A correlation in the four-state Potts antiferromagnet on the quartz net

The infinite quartz net has sites A, B and C in each cell (x,y,z). The bonds are A–B, A–B(−1,0,0), A–C(−1,0,−1), A–C(0,−1,−1), B–C, B–C(0,−1,0) and their translates, where a bare letter means cell 0. Each site has one of the colours a, b, c, d, and δᵢⱼ is 1 for equal colours and 0 otherwise. The Boltzmann weight has a factor (1/2)^δᵢⱼ for each bond. Bound ⟨δᵢⱼ⟩ on sites A and C(0,−1,−1), averaged over the lattice's symmetries, in any periodic Gibbs state.

Bounds are rounded outwards (lower ones down, upper ones up), and the gaps between them come from the printed numbers.

Averaging over lattice symmetries and permuting the colours keeps a state Gibbs. In a Gibbs state any finite set of free sites has Boltzmann probabilities given its boundary (the Dobrushin–Lanford–Ruelle equations), but the boundary's distribution is unknown. So any quantity's average lies between its least and greatest conditional mean, and terms that average to zero by symmetry may be added to it first. The tables give these conditional means, with one boundary state for each distinct row of means, and in each ⟨X⟩ is the wanted average.

Let site 0 = A be free, with the boundary 1 = B, 2 = B(−1,0,0), 3 = C(−1,0,−1), 4 = C(0,−1,−1). Take X = (δ₀₁ + δ₀₂ + δ₀₃ + δ₀₄)/4.
boundary | odds a:b:c:d | X
aaaa | 1:16:16:16 | 1/49
aaab | 1:4:8:8 | 1/12
aabb | 1:1:4:4 | 1/10
aabc | 1:2:2:4 | 1/6
abcd | 1:1:1:1 | 1/4
X is least at aaaa, so ⟨X⟩ ≥ 1/49. X is greatest at abcd, so ⟨X⟩ ≤ 1/4.

Let sites 0 = B(−1,0,0) and 1 = A be free, with the boundary 2 = A(−1,0,0), 3 = C(−1,0,0), 4 = C(−1,−1,0), 5 = B, 6 = C(−1,0,−1), 7 = C(0,−1,−1). Take X = δ₀₁ and Y = (δ₀₂ + δ₀₃ + δ₀₄ + δ₁₅ + δ₁₆ + δ₁₇)/6. By symmetry ⟨X⟩ = ⟨Y⟩.
boundary | X | Y | X − (1/5)(X − Y)
aaaaaa | 0.1826 | 7/151 | 0.155
aaaaab | 81/469 | 35/402 | 0.156
aaaabb | 37/238 | 0.085 | 0.141
aaaabc | 33/217 | 80/651 | 0.146
aaabbb | 72/553 | 3/79 | 0.112
aaabbc | 6/49 | 37/490 | 0.113
aaabcd | 13/112 | 25/224 | 0.115
aabaab | 37/205 | 2/15 | 0.171
aabaac | 3/19 | 26/209 | 0.151
aababb | 18/103 | 41/309 | 0.166
aababc | 3/19 | 1/6 | 0.160
aabacc | 15/106 | 77/636 | 0.137
aabacd | 13/97 | 91/582 | 0.138
aabbcc | 14/107 | 38/321 | 0.128
aabbcd | 6/49 | 15/98 | 0.129
aabccd | 12/109 | 12/109 | 12/109
abcabc | 7/43 | 9/43 | 37/215
abcabd | 3/22 | 13/66 | 0.148
X − (1/5)(X − Y) is least at aabccd, so ⟨X⟩ ≥ 12/109. X − (1/5)(X − Y) is greatest at abcabc, so ⟨X⟩ ≤ 37/215.

Using every such identity gives a linear program for the boundary states' probabilities. Each row below adds one set of free sites, which replaces any that it contains. Gaps are relative to |⟨δᵢⱼ⟩ − 1/4|, the distance from random states, which is 0.107 at the last row's midpoint.
region added | unknowns | ⟨δᵢⱼ⟩ ≥ | ⟨δᵢⱼ⟩ ≤ | gap | time
each single site | 9 | 0.020 | 0.250 | 215% | <0.01 s
B(−1,0,0), A | 107 | 0.112 | 0.172 | 56% | 0.03 s
A, B, A(1,0,0) | 1,451 | 0.125 | 0.161 | 34% | 5 s

In row 2, the range is [0.110, 0.183] from one region and its own symmetries alone, the same with identities between single sites and [0.112, 0.172] with those between pairs. With the weight (1/2)^(δᵢⱼ) changed to w^(δᵢⱼ), row 2 gives [0.027, 0.130] at w = 1/5, [0.060, 0.149] at w = 1/3, [0.168, 0.196] at w = 2/3 and [0.205, 0.216] at w = 4/5.